⁸²Nb in the p1/2–g9/2 shell model with a surface delta force, spin 0

⁸²Nb is modelled as three protons and three neutrons outside an inert ⁷⁶Sr core, in the finite basis of the orbits 1p1/2 and 0g9/2 at ε = 0 and 0.9 MeV. They interact only through the surface delta force −4πA δ(Ω₁₂), with all radial integrals set to 1 and A = 0.15 MeV for pairs of isospin 0 and 0.2 MeV for isospin 1. Bound E, the lowest of the 46 levels with spin I = 0 and either parity.

After allowing for any numerical error, bounds are rounded outwards (lower ones down, upper ones up). Gaps come from the printed numbers.

Diagonal elements of the interaction V, in MeV:
p1/2–p1/2, J = 0, 1: −0.20, −0.15
p1/2–g9/2, J = 4, 5: −0.30, −0.16 (T = 0) and 0, −0.18 (T = 1)
g9/2–g9/2, J = 0…9: −1.00, −0.39, −0.24, −0.17, −0.13, −0.14, −0.07, −0.15, −0.04, −0.27
Between J = 0 pairs in p1/2, g9/2, V ≈ [−0.20, −0.45; −0.45, −1.00].

Average over all determinants of protons (p1/2)² (g9/2)¹, neutrons (p1/2)² (g9/2)¹. Pair counts times means of the unrounded V, isospin 0 then 1, are 3·(−0.150) + 3·(−0.200) for p1/2–p1/2, 2·(−0.225) + 6·(−0.100) for p1/2–g9/2 and 0.55·(−0.205) + 0.45·(−0.111) for g9/2–g9/2. With Σε = 1.8, this centroid, taken without regard to spin, is −0.46.

H is the sum over 15 pairs of V + (ε₁ + ε₂)/5, whose lowest eigenvalues, with their (J, T), are at least −0.919 (0⁺, 1), −0.274 (1⁺, 0), −0.121 (4⁻, 0) and −0.002 (5⁻, 1). So E ≥ 15·(−0.919) ≥ −13.79. By Yang's bound one pair state holds at most 6·20/(2·24) = 5/2 pairs, so filling the multiplets gives E ≥ (15/2)·(−0.919) + (15/2)·(−0.274) ≥ −8.95.

Minimizing ⟨H⟩ over two-body density matrices that obey necessary conditions gives a lower bound. Coupled to good angular momentum, the matrix has 18 entries, with ⟨I²⟩ = 0. D, Q and G require ⟨O†O⟩ ≥ 0 for O = aa, a†a† and a†a, and T1 and T2 require ⟨O†O + OO†⟩ ≥ 0 for a†a†a† and a†a†a, in blocks labelled by the rank, parity and isospin of O. Where a row's optimum clearly violates a block not yet imposed, one is named.
conditions | blocks, largest size | E ≥ | gap | violated eigenvalue | time
D | 14, 2 | −8.90 | 512% | G(1⁺, 0): −2.4 | 8 ms
DQ | 28, 2 | −8.86 | 509% | G(1⁺, 0): −2.0 | 10 ms
DG | 38, 2 | −2.63 | 57% | Q(1⁺, 0): −0.072 | 20 ms
DQG | 52, 2 | −2.57 | 53% | T2(3/2⁻, 1/2): −0.064 | 30 ms
+T1 | 93, 5 | −2.57 | 53% | T2(3/2⁻, 1/2): −0.064 | 80 ms
+T2 | 140, 16 | −2.21 | 27% | – | 0.2 s
From above, diagonalization in the better parity sector (1,656 states, 40 ms) gives −1.84. So −2.21 ≤ E ≤ −1.84 MeV, with the lower bound from the +T2 row, whose own certificate isn't printed. Gaps to that upper bound are shares of 1.38 MeV, the trial state's gain below the centroid.

In the trial state, the DQG certificate's squares make up its gap of 0.73 MeV (G 92%, Q 6%, D 2%). Of its 24 G blocks, these matter most. Listed, from unrounded values, are the lowest eigenvalue at the DQ optimum, the MeV lost if the block is dropped, its squares' value in the trial state, and the main transitions in its leading square (where that is well determined).
block | eigenvalue | loss | value | transitions
(0⁺, 1) | −0.06 | 0.96 | 0.33 | 74% g9/2→g9/2, 26% p1/2→p1/2
(5⁻, 0) | −0.84 | 0.37 | 0.09 | 83% g9/2→p1/2, 17% p1/2→g9/2
(1⁺, 0) | −2.00 | 0.24 | 0.01 | –
(1⁺, 1) | −0.35 | 0.15 | 0.20 | 76% g9/2→g9/2, 24% p1/2→p1/2
(4⁻, 0) | −0.84 | 0.12 | 0.02 | 91% g9/2→p1/2, 9% p1/2→g9/2
(3⁺, 0) | −0.22 | 0.063 | 0.001 | 100% g9/2→g9/2
(5⁺, 0) | −0.33 | 0.061 | 0.004 | 100% g9/2→g9/2
(7⁺, 0) | −0.35 | 0.019 | 0.005 | 100% g9/2→g9/2

The orbits' occupations (uncertified), and the number of pairs in the fullest J = 0 isotriplet:
optimum | p1/2 | g9/2 | pairs
DQ | 2.00 | 4.00 | 10.53
DQG | 2.97 | 3.03 | 3.04
+T1 | 2.97 | 3.03 | 3.04
+T2 | 3.15 | 2.85 | 2.91
diagonalization | 3.34 | 2.66 | 2.85

With ⟨H⟩ ≤ −1.84 added, the last rung proves that the lowest state has, on average, 2.12 to 3.79 nucleons in p1/2 and 2.21 to 3.88 in g9/2. So p1/2 holds at least 0.21 fewer than the 4 of simple filling.